The transverse-field Ising model on a polyhedron of 16 triangles and 1 quadrilateral, at Γ = 1.5

With Pauli matrices on 11 sites, H = C − Γ Σ Xᵢ and C = Σ J ZᵢZⱼ over 26 bonds:
J = −1 on the path 1–2–…–11, 1–6, 1–8, 2–4, 2–6, 2–8, 2–9, 3–9, 4–6, 4–9, 4–11, 5–7, 5–11, 6–8, 7–10, 8–10, 9–11
Bound the lowest energy E₀.

Bounds are rounded outwards (lower ones down, upper ones up), and the values g(b) are rounded down before they are summed. Errors come from the printed bounds.

C is least, −26, in 2 configurations, such as all up. So −26 − 11×1.5 = −42.5 ≤ E₀ ≤ −26. Give each site half of its bonds' energy, of size at most ½Σ|J|. Xᵢ anticommutes with that, so E₀ ≥ −2×√(1.5² + 1.5²) − 4×√(1.5² + 2²) − 5×√(1.5² + 3²) ≥ −31.014.

No off-diagonal element is positive, so E₀ ≥ min Hψ/ψ over configurations, for any ψ > 0 (Barta). Take ψ = r^(C/2) with r = 0.728. If flipping site i raises C by 2bᵢ, then Hψ/ψ = Σ g(bᵢ) with g(b) = −b/2 − 1.5×0.728ᵇ, which is at least −3.224 at b = 6, −2.422 at 4, −2.079 at 3, −1.795 at 2, −1.592 at 1, −1.5 at 0, −1.561 at −1, −1.831 at −2, −2.388 at −3, −3.341 at −4, −7.077 at −6. The worst configuration at each value of C:
C | configurations | down spins of the worst | Hψ/ψ
−26 | 2 | {} | 5g(6) + 4g(4) + 2g(3) ≥ −29.966
−20 | 4 | {1} | 2g(6) + 7g(4) + g(3) + g(−3) ≥ −27.869
−18 | 8 | {5} | 3g(6) + 3g(4) + 2g(3) + 2g(2) + g(−4) ≥ −28.027
−14 | 20 | {4} | g(6) + 5g(4) + g(3) + 2g(2) + g(1) + g(−6) ≥ −29.672
−12 | 28 | {1,7} | 2g(6) + 2g(4) + g(3) + 4g(2) + g(−3) + g(−4) ≥ −26.28
−10 | 40 | {5,10} | g(6) + 4g(4) + 2g(3) + 2g(0) + 2g(−4) ≥ −26.752
−8 | 80 | {1,4} | 4g(4) + 4g(2) + g(1) + g(−3) + g(−6) ≥ −27.925
−6 | 144 | {4,7} | 3g(4) + g(3) + 3g(2) + g(1) + g(0) + g(−4) + g(−6) ≥ −28.24
−4 | 220 | {1,5,10} | 3g(4) + g(3) + 2g(2) + 2g(0) + g(−3) + 2g(−4) ≥ −25.005
−2 | 224 | {4,8} | 7g(2) + 2g(1) + 2g(−6) ≥ −29.903
0 | 288 | {1,4,7} | g(4) + 4g(2) + g(1) + 2g(0) + g(−3) + g(−4) + g(−6) ≥ −27
2 | 340 | {2,5,10} | 4g(2) + 2g(1) + 2g(0) + 2g(−4) + g(−6) ≥ −27.123
4 | 324 | {1,5,7,9} | 2g(2) + g(1) + 4g(0) + 2g(−2) + g(−3) + g(−6) ≥ −24.309
6 | 238 | {4,5,8,10} | g(2) + 2g(1) + 2g(0) + 4g(−2) + 2g(−4) ≥ −21.985
8 | 80 | {1,4,7,9} | 6g(0) + g(−1) + g(−3) + 3g(−4) ≥ −22.972
10 | 8 | {2,4,5,8,10} | 2g(−1) + 9g(−2) ≥ −19.601
So Barta's bound is E₀ ≥ −29.966.

The eigenvector certifies −28.80236 ≤ E₀ ≤ −28.80235. It has mean X ≈ 0.34, and weight ≈ 0.71 on the 2 minima of C. Optimized Barta and Rayleigh bounds, with sizes counted after symmetry, and errors from that upper end relative to the 2.80235 that it gains below −26:
  log ψ ∝ C (1 parameter): −29.952 (41%) and −28.449 (13%)
  a weight per bond (8 parameters): −29.374 (20%) and −28.459 (12%)
  + ZᵢZⱼ at distance 2 (19 parameters): −29.087 (10%) and −28.691 (4.0%)
  + all ZᵢZⱼ (20 parameters): −29.059 (9.2%) and −28.695 (3.8%)
  + any function of each bᵢ (33 parameters, 0.3 s): −28.825 (0.81%) and −28.7990 (0.12%)
Minimizing ⟨H⟩ subject only to ⟨O†O⟩ ≥ 0 needs no enumeration. It gives −29.114 (11%; 65 moments) with O spanned by 1 and single Paulis, −29.114 (11%; 184 moments) with bond ZZ too and −28.817 (0.52%; 1420 moments, 3 s) with all bond strings.

The two simple lower bounds at other fields, each retuned:
Γ | anticommutation ≥ | r | Barta ≥ | E₀ ≤
0.25 | −26.16 | 0.53 | −26.19 | −26.07
1 | −28.37 | 0.674 | −27.91 | −27.24
3 | −42.35 | 0.8286 | −39.93 | −37.42
10 | −113.22 | 0.9476 | −111.52 | −110.73